Glauber dynamics of the Ising antiferromagnet on the square–octagon lattice

Every site of the square–octagon lattice (each site has 2 square bonds and 1 linking bond) has a spin + or −. A configuration's weight has a factor 3/4 per square bond with equal spins and 1/3 per linking bond with equal spins. At rate 1 each site is redrawn given the rest. Bound the generator's least nonzero decay rate Δ, for all large periodic systems whose sides are multiples of 6 cells.

All bounds and ranges are rounded outwards (lower limits down, upper ones up). The percentage width comes from the printed bounds.

Dobrushin's bound. A one-site difference between two coupled copies heals at rate 1. It spreads to a neighbour no faster than its influence, the total variation by which it changes that neighbour's law. So Δ ≥ 1 − Σ influence. Throughout, outside neighbours are treated as independent, even if shared or adjacent, which only adds cases. A site's law, as one neighbour (the partner) changes, with one row for each value of its odds:
other neighbours | odds +:− without the partner | P(+) if the partner is +, − | influence
square bond:
square +, linking + | 1:4 | 3/19, 1/4 | 7/76
square +, linking − | 9:4 | 27/43, 3/4 | 21/172
square −, linking + | 4:9 | 1/4, 16/43 | 21/172
square −, linking − | 4:1 | 3/4, 16/19 | 7/76
linking bond:
square ++ | 9:16 | 3/19, 27/43 | 384/817
square +− | 1:1 | 1/4, 3/4 | 1/2
square −− | 16:9 | 16/43, 16/19 | 384/817
Here 1 − (2·21/172 + 1·1/2) gives Δ ≥ 11/43.

Pairs. Minus the generator is a sum H of projectors hₓ = 1 − (conditional average over site x), which commute unless adjacent, so H² ≥ H + Σ{h,h′} over bonds. Also {h,h′} ≥ −c(h + h′), with c the two sites' maximal correlation given the rest. The largest distinct values:
bond | their odds without each other | joint weights | c²
square | 9:4, 9:4 | [[81,48], [48,16]] | 1008²/(129·64·129·64) = 441/29584
linking | 1:1, 1:1 | [[1,3], [3,1]] | 8²/(4·4·4·4) = 1/4
So the largest c on each bond equals the largest influence, and this gains nothing on Dobrushin.

The coefficient of h may depend on the other sites, which h leaves alone. An exact check shows {h,h′} + ah + a′h′ ≥ 0 with these a, listed by the site's odds without its partner, for partner +, −:
square bond: 1:4 → 0.12, 0.09; 9:4 → 0.13, 0.13; 4:9 → 0.13, 0.13; 4:1 → 0.09, 0.12
linking bond: 9:16 → 0.49, 0.47; 16:9 → 0.47, 0.49; 1:1 → 0.51, 0.51
Over its bonds, a site's a add up to 2·0.12 + 0.49 = 0.73 amid square ++, linking +; 0.09 + 0.13 + 0.51 = 0.73 amid square +−, linking +; 2·0.13 + 0.47 = 0.73 amid square ++, linking −; 0.13 + 0.09 + 0.51 = 0.73 amid square +−, linking −; 2·0.13 + 0.47 = 0.73 amid square −−, linking +; 2·0.12 + 0.49 = 0.73 amid square −−, linking −. The largest possible sum is 0.73, so Δ ≥ 0.27.

Clusters. A semidefinite program shares the products in H² among the bonds and the connected sets of k sites, so that each set's Σb{h,h′} + Σah is ≥ 0 for every boundary. Then Δ ≥ 1 − Σa, summed over the sets that contain a site.
k | shapes | boundary cases | Δ ≥ (each a constant) | Δ ≥ (each a depends on the neighbours) | unknowns in the latter | seconds
2 | 2 | 16 | 0.255 | 0.290 | 14 | 0.02
3 | 2 | 60 | 0.277 | 0.2978 | 55 | 0.1
4 | 5 | 157 | 0.294 | 0.3004 | 120 | 0.9
5 | 6 | 452 | 0.2966 | 0.3013 | 254 | 16
Without the positive products of non-neighbours, k = 5 gives 0.2992.

Upper bound. Δ ≤ ⟨H²⟩/⟨H⟩ for any test function. Take Σεₓuₓ, with u = 1, −1 on +, − and ε alternating in sign. With dₓ = hₓuₓ, the ratio is 1 + 2Σ_bonds Re(ε*ε′)⟨dd′⟩/Σ_sites |ε|²⟨d²⟩. Each average lies between its extremes over all boundary conditions of a surrounding patch:
patch | ⟨d²⟩ | ⟨dd′⟩ square | ⟨dd′⟩ linking | Δ ≤
6 sites (0.01 s) | 0.702 to 0.747 | 0.0729 to 0.0804 | 0.335 to 0.361 | 0.357
10 sites (0.01 s) | 0.718 to 0.733 | 0.0759 to 0.0779 | 0.345 to 0.356 | 0.323
14 sites (0.03 s) | 0.723 to 0.73 | 0.0763 to 0.0776 | 0.35 to 0.353 | 0.312
20 sites (0.4 s) | 0.725 to 0.727 | 0.0767 to 0.0773 | 0.3515 to 0.3521 | 0.3056
Per cell, the last is 1 + (−8·0.0767 − 4·0.3515)/(4·0.727). So 0.3013 ≤ Δ ≤ 0.3056, a width of 1.4% of the upper bound.